Diffusion coefficient of a lattice gas whose particles have two internal states

Each site of an infinite chain is empty (0) or holds one particle, in state X or Y. Strings of adjacent sites change at these rates:
X0 ⇌ 0X: 4 both ways
X0 ⇌ 0Y: 1 forward, 3/2 back
0X ⇌ Y0: 1 forward, 3/2 back
In equilibrium the sites are independent, and 0, X, Y have probabilities 3/8, 3/8, 1/4. Particles are conserved, so there is no gap: if nothing else is conserved, hydrodynamics predicts that a wave of small wave number k relaxes at the rate Dk². Bound the Green–Kubo coefficient D.

Bounds are rounded outwards (lower ones down, upper ones up). Percentages come from the printed bounds, and the one after “at least” is rounded down.

The density is 5/8, and the particle number's variance per site is χ = 15/64. By the Varadhan–Spohn formula, Dχ is the infimum of ΣPc(d + δG)². The sum is over the forward moves, of probability P, rate c and particle displacement d, and δG is the change in any weighted count G of local patterns. G = 0 gives Dχ ≤ (9/64)(4) + (9/64) + (9/64) = 27/32, so D ≤ 18/5.

Upper bounds. Let N count a pattern, with * for any site. Scaling one count optimally removes b²/A, where b = ΣPc·d·δG and A = ΣPc·δG². For G = N(XY) − N(YX), the flux Pc splits by (d, δG) as (−1, −1): 45/2048, (−1, 0): 81/1024, (−1, 1): 81/2048, (1, −1): 81/2048, (1, 0): 405/1024, (1, 1): 477/2048, (1, 2): 9/256. The distinct gains from a pattern of up to 3 sites that contains no 0, alone or less its mirror image:
G | b | A | D ≤
N(XY) | 63/512 | 207/1024 | 3.281
N(XXY) | 189/4096 | 0.08199 | 3.490
N(XYY) | 63/2048 | 909/16384 | 3.528
N(XY) − N(YX) | 63/256 | 243/512 | 3.056
N(XXY) − N(YXX) | 189/2048 | 0.17386 | 3.391
N(XYY) − N(YYX) | 63/1024 | 945/8192 | 3.460
Together, N(XY) − N(YX), N(X*Y) − N(Y*X) and N(XXY) − N(YXX) have A = [[15552,−8640,1512], [−8640,21600,5130], [1512,5130,5697]]/32768 and b = (63/256, 0, 189/2048). The weights −A⁻¹b = (−0.611, −0.200, −0.189) remove b·A⁻¹b, and give D ≤ 2.885.

Lower bounds. Take other reversible rates a, of either sign, on the same moves, such that forward minus backward rates in a window equal h(window less its last site) − h(window less its first). Then ΣPa·δG = 0 for every G, and Cauchy–Schwarz gives Dχ ≥ (ΣPad)²/Σ(Pa²/c).
With each rule padded to 2 sites, take a = 1 for X0→0X, 2 for X0→0Y, −2 for 0X→Y0. Then h = 3[X] + 3[Y], where brackets test a pattern. So Dχ ≥ (45/64)²/(297/256), and D ≥ 20/11.
With each rule padded to 4 sites, take a = 29 for 0X00→00X0, 17 for 0X0X→00XX, 17 for 0X0Y→00XY, 17 for XX00→X0X0, 5 for XX0X→X0XX, 5 for XX0Y→X0XY, 17 for YX00→Y0X0, 5 for YX0X→Y0XX, 5 for YX0Y→Y0XY, 8 for 0X00→00Y0, 14 for 0X0X→00YX, 14 for 0X0Y→00YY, 4 for XX00→X0Y0, 10 for XX0X→X0YX, 10 for XX0Y→X0YY, 4 for YX00→Y0Y0, 10 for YX0X→Y0YX, 10 for YX0Y→Y0YY, −8 for 00X0→0Y00, −4 for 00XX→0Y0X, −4 for 00XY→0Y0Y, −14 for X0X0→XY00, −10 for X0XX→XY0X, −10 for X0XY→XY0Y, −14 for Y0X0→YY00, −10 for Y0XX→YY0X, −10 for Y0XY→YY0Y. Then h = 37[*X*] − 16[*XX] − 16[*XY] + 12[*Y*] + 9[*YX] + 9[*YY] + 6[X*X] + 6[X*Y] − 16[XX*] + 10[XXX] + 10[XXY] + 9[XY*] − 15[XYX] − 15[XYY] + 6[Y*X] + 6[Y*Y] − 16[YX*] + 10[YXX] + 10[YXY] + 9[YY*] − 15[YYX] − 15[YYY]. So Dχ ≥ (585/128)²/(18819/512), and D ≥ 2.424.

Optimizing over all patterns, or all such rates, within a window:
sites | independent choices of a | D ≥ | D ≤ | seconds
2 | 1 | 1.818 | 3.056 | <0.01
3 | 1 | 1.818 | 2.884 | 0.01
4 | 4 | 2.425 | 2.825 | 0.08
5 | 8 | 2.426 | 2.803 | 0.8
6 | 29 | 2.617 | – | 0.6

So 2.617 ≤ D ≤ 2.803, a width of 6.6% of the upper bound. The uncorrelated estimate G = 0 is too high by at least 28%. With the same rates at other densities (a on 5 sites, G on 4):
density | bound from G = 0 | D ≥ | D ≤
5/32 | 3.600 | 3.285 | 3.419
5/14 | 3.600 | 2.902 | 3.176
5/6 | 3.600 | 2.080 | 2.520
15/16 | 3.600 | 1.915 | 2.352